The second Pᵉ level of four bosons on a centre of charge 12, from its neighbours in Z

Four identical spinless bosons of unit mass and charge −1 move around a fixed charge Z = 12. In the continuum and in atomic units, H = Σᵢ(pᵢ²/2 − 12/rᵢ) + Σᵢ<ⱼ 1/rᵢⱼ. The sector Pᵉ has L = 1 and even parity, with multiplets at E₁ ≤ E₂ ≤ …. Separate calculations give lower bounds on Y = E₁ + E₂ for two other values of the attracting charge Z, and for each two orthonormal trial states whose sums have kinetic energy at most T, ⟨Σ1/rᵢ⟩ at least A and repulsion at most B:
Z | Y ≥ | T | A | B
10 | −208.1206 | 208.1022 | 43.9637 | 23.4335
18 | −709.3791 | 709.3569 | 81.3505 | 45.5965
For Z = 12 it's also known that −153.7991 ≤ E₁ ≤ −153.7129.
What do these prove about E₂ at Z = 12, with no new integrals?

Bounds are rounded outwards (lower ones down, upper ones up), with square roots rounded up and Y/Z² down. Gaps come from the printed bounds.

E₂ isn't a minimum over states, but by Ky Fan's principle Y is a minimum over orthonormal pairs (in one component of each multiplet), so each row gives an upper bound T − 12A + B. Shrinking all lengths by s makes that s²T − s(12A − B), whose least value is −(12A − B)²/(4T).
From Z = 10: 12A − B = 504.1309, so Y ≤ −296.0287 as it stands, and Y ≤ −305.3162 at s ≈ 1.2113.
From Z = 18: 12A − B = 930.6095, so Y ≤ −221.2526 as it stands, and Y ≤ −305.2180 at s ≈ 0.6560.

Without repulsion the sector begins with 1s²2p3p at −170; 1s²2p4p at −166.5, so Y ≥ −(673/288)Z² ≥ −336.5. Gaps below are measured from −305.3162, relative to the 31.1838 between these two.

1. In lengths 1/Z, H/Z² has a unit attracting charge and a positive repulsion of strength 1/Z. So Y/Z² can only rise as Z falls, and Y ≥ (2/3)² × (−709.3791) ≥ −315.2796, a gap of 32%.
2. A minimum of linear functions of Z is concave, and lies above its chords. As 12 = (3/4)·10 + (1/4)·18, Y ≥ (3/4)(−208.1206) + (1/4)(−709.3791) ≥ −333.4353, a gap of 90%. Even −(673/288)Z² alone would lose (673/288) × 2 × 6 = 28.0 to this chord, against the 28.1 lost here.
3. Likewise Y/Z² is concave in 1/Z. As 1/12 = (5/8)/10 + (3/8)/18, Y ≥ 144[(5/8)(−2.0812060) + (3/8)(−2.1894417)] ≥ −305.5384, a gap of 0.71%.
4. By the dilation above, √(−Y) is a maximum of the linear functions (ZA − B)/(2√T), so it's convex in Z. Then √(−Y) ≤ (3/4) × 14.426386 + (1/4) × 26.634172, and Y ≥ −305.4922, a gap of 0.56%.
5. Its slope never exceeds the limit √(673/288), so Z = 10 alone gives √(−Y) ≤ 14.426386 + 2 × 1.528662, and Y ≥ −305.6802, a gap of 1.2%.

Thus −305.4922 ≤ Y ≤ −305.3162, by step 4. Subtracting the opposite bounds on E₁ gives −151.7793 ≤ E₂ ≤ −151.5171, and E₂ − E₁ ≥ 1.9336. Uncertified, an interpolation of separate variational energies at Z = 4, 6, 10 and 18 gives Y ≈ −305.3758, and step 4 with those energies as inputs gives −305.4717. So of the gap of 0.1760, about 0.0596 is in the borrowed trial states, 0.0959 in the chord and 0.0205 in the given lower bounds.